Moment bounds for a ligand-centred triangle of ions of spin 1/2, 1 and 1, with an extra electron

The cluster has seven orbitals and 10 electrons, with model parameters in eV:
- ion A: orbital d₁ at ε = −1; U = 6
- ions B and C: orbitals d₁ and d₂ at ε = −5; U = 6, J = 1
- ligand L: orbitals x and y at ε = 0; no interaction
Each atom has Σ εᵢnᵢ + U Σ nᵢ↑nᵢ↓, plus Kanamori's (U − 5J/2)nᵢnⱼ − 2J Sᵢ·Sⱼ + J(c†ᵢ↑c†ᵢ↓cⱼ↓cⱼ↑ + h.c.) for each pair of its orbitals. The hopping −t Σσ (c†ᵢσ cⱼσ + h.c.) has t = 0.8 for A(d₁)–L(x); t = −0.4 for B(d₁)–L(x) and C(d₁)–L(x); t = 0.69 for B(d₁)–L(y); t = −0.69 for C(d₁)–L(y).

E(S) is this finite model's lowest energy with total spin S, measured from −10 eV, the rounded minimum without hopping. Do high-degree operators on single atoms or bilinears between atoms give the better lower bound?

Bounds are rounded outwards (lower ones down, upper ones up). Gaps and percentages come from the printed numbers.

Writing n(s) for n electrons with spin s, the interacting atoms have these lowest energies at and near their fillings:
- A: 0(0) at 0; 1(1/2) at −1; 2(0) at 4
- B and C: 1(1/2) at −5; 2(0) at −5; 2(1) at −7; 3(1/2) at −2; 4(0) at 6

Without hopping, a lowest state has 1(1/2) on A, 2(1) on B, 3(1/2) on C and 4(0) on L, at −1 − 7 − 2. With it, numerical eigenvectors give E(0) ≤ −0.3323, E(1) ≤ −0.3429 and E(2) ≤ −0.3688. For certified lower bounds we minimize ⟨H⟩ over symmetric moments that make ⟨X†Y⟩ positive semidefinite for X and Y in one list for the whole cluster, in a state annihilated by Σnᵢ − 10, by the total Sᶻ − S and S⁺, and by operators that lead to an impossible sector. The list always has 1, c, c† and the bilinears within each atom.

One route adds the bilinears between atoms, which gives the D, Q and G conditions. The other makes each interacting atom's density matrix positive, and adds the spin-½ parts of its cubic operators c†cc and quintic ones c†c†ccc, with adjoints, in which just one orbital, a hopping one, appears an odd number of times. For example, with B's orbitals numbered in order, the commutator of c₁↑ with that atom's energy is −5c₁↑ + 6n₁↓c₁↑ + 3n₂↑c₁↑ + 4n₂↓c₁↑ − S⁻₂c₁↓ + c†₁↓c₂↓c₂↑. Spin dressing adds Sᶻc↑ + S⁻c↓, with an ion's spin and another atom's hopping electron.

constraints | moments for each S | seconds | E(0) ≥ | E(1) ≥ | E(2) ≥ | gap/|E(1)|
atomic density matrices | 110, 221, 221 | 0.5 | −0.574 | −0.554 | −0.3689 | 62%
those + cubic | 170, 341, 341 | 1.5 | −0.439 | −0.4268 | −0.3689 | 24%
those + cubic + quintic | 258, 517, 517 | 2.5 | −0.4236 | −0.4128 | −0.3689 | 20%
DQG | 287, 697, 697 | 3.4 | −1.032 | −1.027 | −0.3689 | 200%
DQG + atomic density matrices | 293, 707, 707 | 6.5 | −0.3992 | −0.3836 | −0.3689 | 12%
both routes | 405, 931, 931 | 14 | −0.3924 | −0.3712 | −0.3689 | 8.3%
both + spin dressing | 601, 1353, 1353 | 36 | −0.3658 | −0.3606 | −0.3689 | 5.2%

For the triplet, which hopping takes down to −0.343 eV, DQG leaves 9.8 times the gap that the atomic route does. The trial states put the triplet 25.9 meV above the quintet, and the table proves at least 8.2 meV. These are some uncertified optimal moments for S = 1, each rounded on its own, where a hop is Σσ (c†c + h.c.).

mean of | first row | with cubic | DQG | last row | trial state, symmetrized
electrons in A(d₁) | 1.000 | 1.226 | 1.030 | 1.143 | 1.443
electrons in B(d₁) | 1.051 | 1.202 | 1.240 | 1.111 | 1.311
electrons in B(d₂) | 1.501 | 1.227 | 1.269 | 1.350 | 1.000
electrons in C(d₁) | 1.052 | 1.202 | 1.240 | 1.111 | 1.311
electrons in C(d₂) | 1.499 | 1.227 | 1.269 | 1.350 | 1.000
electrons in L(x) | 1.946 | 1.957 | 1.969 | 1.964 | 1.965
electrons in L(y) | 1.951 | 1.960 | 1.984 | 1.969 | 1.971
spin squared on A | 0.750 | 0.581 | 0.728 | 0.643 | 0.418
spin squared on B | 1.310 | 1.464 | 1.304 | 1.422 | 1.611
spin squared on C | 1.311 | 1.464 | 1.304 | 1.422 | 1.611
hop A(d₁)–L(x) | 0.465 | 0.355 | 0.315 | 0.305 | 0.271
hop B(d₁)–L(x) | −0.236 | −0.193 | −0.104 | −0.158 | −0.187
hop B(d₁)–L(y) | 0.369 | 0.292 | 0.159 | 0.245 | 0.217
hop C(d₁)–L(x) | −0.235 | −0.193 | −0.104 | −0.158 | −0.187
spin product of A and B | −0.235 | −0.292 | −0.364 | −0.206 | 0.037

Scaling every hopping changes the comparison as follows, leaving out S = 2 (within 1 meV throughout).

S | factor | E(S) ≤ | with cubic | gap | DQG | gap
0 | 0.25 | −0.0209 | −0.0278 | 33% | −0.768 | 3575%
0 | 0.5 | −0.0835 | −0.1109 | 33% | −0.820 | 882%
0 | 2 | −1.3028 | −1.680 | 29% | −1.893 | 45%
0 | 4 | −5.5546 | −6.187 | 11% | −5.662 | 1.9%
1 | 0.25 | −0.0220 | −0.0271 | 23% | −0.768 | 3391%
1 | 0.5 | −0.0876 | −0.1079 | 23% | −0.819 | 835%
1 | 2 | −1.3147 | −1.644 | 25% | −1.854 | 41%
1 | 4 | −5.0413 | −5.700 | 13% | −5.1214 | 1.6%